Boundary terms in a cluster bound for the extended Hubbard model on the triangular tube at n = 1

Spin-½ electrons move on an infinite one-dimensional lattice with sites A, B and C in each cell. Each cell's bonds, with the far end's cell offset in brackets, are of two types:
  α (legs): A–A(1), B–B(1), C–C(1)
  β (rungs): A–B, A–C, B–C
Each site has four bonds.

  H = Σ_bonds [−t T_ij + V q_i q_j] + Σ_sites (U/2) q_i²,

with T_ij = Σ_σ (c†_iσ c_jσ + h.c.) and q_i = n_i − 1. Here t = 1, V = 0.5 and U = 8. There is n = 1 electron per site, and e is the ground-state energy per site.

Take the cluster A0 B0 C0 A1 B1, with sites numbered 1 to 5 in that order. Sites are named by position, so B1 is site B of cell 1. Which equalities between the means of equivalent operators raise its lower bound on e most, once the weights of H's own terms are optimized?

Bounds are rounded outwards (lower ones down, upper ones up). Gaps and percentages come from the printed numbers.

Averaging a ground state over the lattice's symmetries keeps its energy and gives equivalent terms equal means. All sites are equivalent. So if a cluster operator h has the same total coefficient, for each type of term, as one cell of H − μ Σ q_i, then 3e = ⟨h⟩, which is at least the lowest level λ of h over all sectors of particle number and Sᶻ. Each bound has its own best μ, and a cluster's means refer to a mixture of the lowest states of h with the right density. The cluster has the bonds α 14 25, β 12 13 23 45. Equal weights give
  h = −1.5(T_14 + T_25) − 0.75(T_12 + T_13 + T_23 + T_45) + 2.4(q_1² + q_2² + q_3² + q_4² + q_5²) + 0.75(q_1 q_4 + q_2 q_5) + 0.375(q_1 q_2 + q_1 q_3 + q_2 q_3 + q_4 q_5) − μ[0.6(q_1 + q_2 + q_3 + q_4 + q_5)],
and e ≥ −1.1713 at μ ≈ 0.00. The largest sector has 100 states. Some of the means that should agree are (uncertified)
  q_1² 0.229, q_3² 0.060, q_4² 0.214;
  T_12 0.086, T_13 0.396, T_45 0.090;
  q_1 q_2 −0.006, q_1 q_3 −0.023, q_4 q_5 −0.007;
  q_1 0.003, q_3 −0.014, q_4 0.004.
The optimized weights, at μ = −1.08, round to
  h = −3(T_14 + T_25)/2 − 1.18 T_12 − 0.8(T_13 + T_23)/2 − 1.02 T_45 + 8.9(q_1² + q_2²)/2 + 0.01 q_3² + 3.09(q_4² + q_5²)/2 + 1.5(q_1 q_4 + q_2 q_5)/2 + 1.97 q_1 q_2 + 1.11(q_1 q_3 + q_2 q_3)/2 − 1.58 q_4 q_5 + 1.58(q_1 + q_2)/2 − 0.01 q_3 + 1.67(q_4 + q_5)/2.
With 0, 1, 2, … electrons the lowest levels are about 11.76, 3.30, −1.90, −2.47, −3.022, −3.025, −3.024, −0.74, 1.49, 8.24, 18.24. The proved minimum gives e ≥ −3.0252/3 = −1.0084. A separate certificate, not shown, has less rounded coefficients, and its own minimum over all particle numbers gives −1.0083.

Upper bounds come from trial states. Uncorrelated sites, filled at random so as to minimize just the on-site terms, have energy 0. A Hartree–Fock state in a doubled cell (local spins up to 0.45, hardly any net spin) gives e ≤ −0.4337. Matrix-product states of bond dimension 16, 40 and 100 give e ≤ −0.4358, −0.4842 and −0.4954. A gap is the distance from a lower bound to −0.4954, relative to the energy 0.4954 gained over the uncorrelated sites.

If operators F and G are equivalent in the lattice, a multiple of F − G may be added to h, and the best one forces ⟨F⟩ = ⟨G⟩. Below, operators are averaged over the permutations generated by (1 2)(4 5). We write S_i for the spin at i, X_ij = Σ_σ (c†_iσ c_jσ + h.c.)(n_i,−σ − ½), Y_ij = Σ_σ (c†_iσ c_jσ + h.c.)(n_i,−σ − n_j,−σ)² and S_ij = ½ c†_i σ c_j + h.c. (σ being the Pauli matrices). For the five types of operator whose means disagree most, among simple ones on up to three orbitals, imposing just the most violated relation gives
  S_4·S_15 − S_1·S_34, with mean 0.195: e ≥ −0.9652;
  X_15 − X_43, with mean 0.129: e ≥ −0.9689;
  S_1·S_3 − S_4·S_5, with mean 0.120: e ≥ −0.9956;
  q_4² T_13 − q_1² T_45, with mean 0.093: e ≥ −0.9709;
  Y_45 − Y_13, with mean 0.092: e ≥ −0.9880.
Each step below makes such trials and keeps the best, reoptimizing all coefficients. An arrow is a translation, and ~ another symmetry.
step | F | G | their sites | ⟨F⟩, ⟨G⟩ before | both after | lower bound | its rise as a share of the starting gap
1 | S_4·S_15 | S_1·S_34 | A1 A0 B1 ~ A0 C0 A1 | 0.074, −0.121 | 0.036 | −0.9652 | 8.4%
2 | T_15 | T_34 | A0 B1 ~ C0 A1 | 0.0003, −0.123 | −0.005 | −0.9627 | 0.5%
3 | X_43 | X_34 | A1 C0 ~ C0 A1 | 0.056, 0.022 | 0.050 | −0.9611 | 0.3%
4 | S_3·S_12 | S_1·S_23 | C0 A0 B0 ~ A0 B0 C0 | −0.005, −0.032 | −0.019 | −0.9600 | 0.2%
5 | S_1·S_5 | S_3·S_4 | A0 B1 ~ C0 A1 | 0.056, 0.031 | 0.043 | −0.9591 | 0.2%
6 | X_13 | X_31 | A0 C0 ~ C0 A0 | −0.00002, −0.011 | −0.005 | −0.9589 | 0.04%
7 | Y_15 | Y_34 | A0 B1 ~ C0 A1 | −0.009, −0.014 | −0.010 | −0.9587 | 0.04%

Optimizing the weights of H's terms imposes 8 relations and gives −1.0083. Whole families, with P_ij = c†_i↑ c†_i↓ c_j↓ c_j↑ + h.c. and R_kij = c†_k↑ c†_k↓ (c_i↓ c_j↑ + c_j↓ c_i↑) + h.c., add to that:
family | more relations | lower bound | share of that gap closed
+ S_k·S_ij | 10 | −0.9611 | 9.2%
+ X_ij | 7 | −0.9647 | 8.5%
+ q_k² T_ij | 10 | −0.9653 | 8.4%
+ Y_ij | 3 | −0.9829 | 5.0%
+ q_k² S_i·S_j | 10 | −0.9870 | 4.2%
+ q_i² q_j² | 3 | −0.9918 | 3.2%
+ S_i·S_j | 3 | −0.9939 | 2.8%
+ R_kij | 10 | −0.9978 | 2.0%
+ q_k T_ij | 10 | −0.9988 | 1.9%
+ q_k S_i·S_j | 10 | −1.0073 | 0.2%
+ P_ij | 3 | −1.0074 | 0.2%
+ q_i q_j² | 7 | −1.0077 | 0.1%
+ the families on up to two orbitals together | 28 | −0.9587 | 10%
+ the families on up to three orbitals together | 91 | −0.9576 | 10%
The first eight families' largest mismatches at the optimized weights are S_4·S_15 0.074 against S_1·S_34 −0.121; X_15 0.091 against X_43 −0.038; q_4² T_13 0.072 against q_1² T_45 −0.021; Y_45 0.271 against Y_13 0.179; q_4² S_2·S_3 −0.004 against q_3² S_4·S_5 −0.023; q_3² q_4² 0.032 against q_1² q_5² 0.022; S_1·S_3 −0.023 against S_4·S_5 −0.143; R_415 0.092 against R_134 0.073.
The families q_i q_j, q_k q_i q_j and T_ij, with five relations in all, gain next to nothing alone and have no row. The last row took 4 s from a warm start, and the seven chosen relations reach 98% of its gain over their starting point.

The gap 0.4622 of the best bound splits among the terms of H by the difference of their uncertified means:
term | coefficient per site | mean in the bound | in the best trial state | part of the gap
q_i² | 4 | 0.16265 | 0.10364 | −0.2360
T_ij on α bonds | −1 | 1.40411 | 0.52991 | 0.8742
q_i q_j on α bonds | 0.5 | −0.15044 | −0.02796 | 0.0612
T_ij on β bonds | −1 | 0.12588 | 0.35668 | −0.2308
q_i q_j on β bonds | 0.5 | −0.00589 | −0.01890 | −0.0065
These approximate parts add up to 0.4621.

Result: −0.9576 ≤ e ≤ −0.4954, a gap of 93%. The lower bound comes from adding the families on up to three orbitals together, by a separate certificate that is not shown. The best mean-field energy found, −0.4337, is too high by 0.0617 to 0.5239.